Certified correlations of the spin-½ Heisenberg two-leg ladder with a field along x

Each cell n ∈ ℤ has spins aₙ and bₙ of length ½ (ħ = 1), and

H = Σₙ [aₙ·aₙ₊₁ + bₙ·bₙ₊₁ + aₙ·bₙ − aˣₙ − bˣₙ].

Bound the mean of O = aₙ·bₙ, averaged over n, in every ground state, and then other correlations.

Bounds are rounded outwards (lower ones down, upper ones up). Widths come from the printed bounds.

The spectrum of O runs from −0.75 to 0.25. A matrix-product state of bond dimension χ = 48 has energy at most U = −1.2154 per cell. A ground state of H is a trial state for H + tΣₙO, so if that operator's energy is at least L(t), then t⟨O⟩ ≥ L(t) − U.

For t = 2, that operator is the sum of the translates of

K = a₁·a₂ + b₁·b₂ + 1.5 a₁·b₁ + 1.5 a₂·b₂ − 0.5 aˣ₁ − 0.5 aˣ₂ − 0.5 bˣ₁ − 0.5 bˣ₂.

The lowest of the 16 levels of K is −(5 + 2√7)/4 ≈ −2.5729. So ⟨O⟩ ≥ (−2.573 + 1.2154)/2 ≥ −0.679.

For t = −1, take

K = 0.5 a₁·a₂ + 0.5 a₂·a₃ + 0.5 b₁·b₂ + 0.5 b₂·b₃ − (1/6) aˣ₁ − (2/3) aˣ₂ − (1/6) aˣ₃ − (1/6) bˣ₁ − (2/3) bˣ₂ − (1/6) bˣ₃.

The lowest of the 64 levels of K is −7/6. So ⟨O⟩ ≤ (−7/6 + 1.2154)/(−1) ≤ −0.048.

Averaged over translations, any state's density matrix on the consecutive sites a₁, b₁, a₂, b₂, a₃, b₃, a₄ (written a₁…a₄) has equal marginals on its first and last five spins. Minimizing the energy over all such matrices, at round values of t picked with hindsight from the optimization below, gives:

t | L(t) | ⟨O⟩
−1 | −1.118 | ≤ −0.097
−0.5 | −1.147 | ≤ −0.136
−0.2 | −1.2091 | ≤ −0.031
0.2 | −1.3341 | ≥ −0.594
0.5 | −1.453 | ≥ −0.476
1 | −1.734 | ≥ −0.519

With t optimized for each side, and shown rounded, the interval closes as follows. Each row rests on separate certificates, which are not printed. Widths are fractions of the operator's spectral range.

best cluster tried of each length, by L(0) | L(0) | best t (lower, upper) | ⟨O⟩ | width | time
a₁…b₂ | −1.617 | 2.72, −2.72 | −0.672 to 0.172 | 84% | 0.02 s
a₁…a₃ | −1.425 | 1.09, −1.6 | −0.571 to 0.093 | 66% | 0.04 s
a₁…b₃ | −1.300 | 0.59, −0.70 | −0.539 to −0.062 | 48% | 0.08 s
a₁…a₄ | −1.267 | 0.57, −0.538 | −0.471 to −0.138 | 33% | 0.5 s

Without any U, a₁…a₄ allows −0.75 to 0.25; with U = −0.916 (χ = 1), −0.730 to 0.159; with U = −1.101 (χ = 2), −0.633 to 0.017; with U = −1.204 (χ = 4), −0.490 to −0.118.

The same method bounds other means. The last two columns, from the density matrix that gives L(0) and from the trial state, are uncertified.

operator | spectral range | proved on a₁…a₄ | width | at L(0) | trial state
aₙ·aₙ₊₁ | 1 | −0.464 to −0.221 | 24% | −0.365 | −0.334
aₙ·bₙ | 1 | −0.471 to −0.138 | 33% | −0.314 | −0.349
aˣₙ | 1 | −0.013 to 0.225 | 24% | 0.107 | 0.099
aˣₙbˣₙ | 0.5 | −0.149 to 0.005 | 31% | −0.067 | −0.080
aᶻₙbᶻₙ | 0.5 | −0.194 to −0.033 | 32% | −0.123 | −0.136
aʸₙbʸₙ | 0.5 | −0.194 to −0.033 | 32% | −0.123 | −0.133
bˣₙaˣₙ₊₁ | 0.5 | −0.043 to 0.111 | 31% | 0.028 | 0.037
bᶻₙaᶻₙ₊₁ | 0.5 | −0.002 to 0.174 | 35% | 0.094 | 0.092
bʸₙaʸₙ₊₁ | 0.5 | −0.002 to 0.174 | 35% | 0.094 | 0.088

The signs of ⟨aˣₙ⟩, ⟨aˣₙbˣₙ⟩, ⟨bˣₙaˣₙ₊₁⟩, ⟨bᶻₙaᶻₙ₊₁⟩ and ⟨bʸₙaʸₙ₊₁⟩ stay open.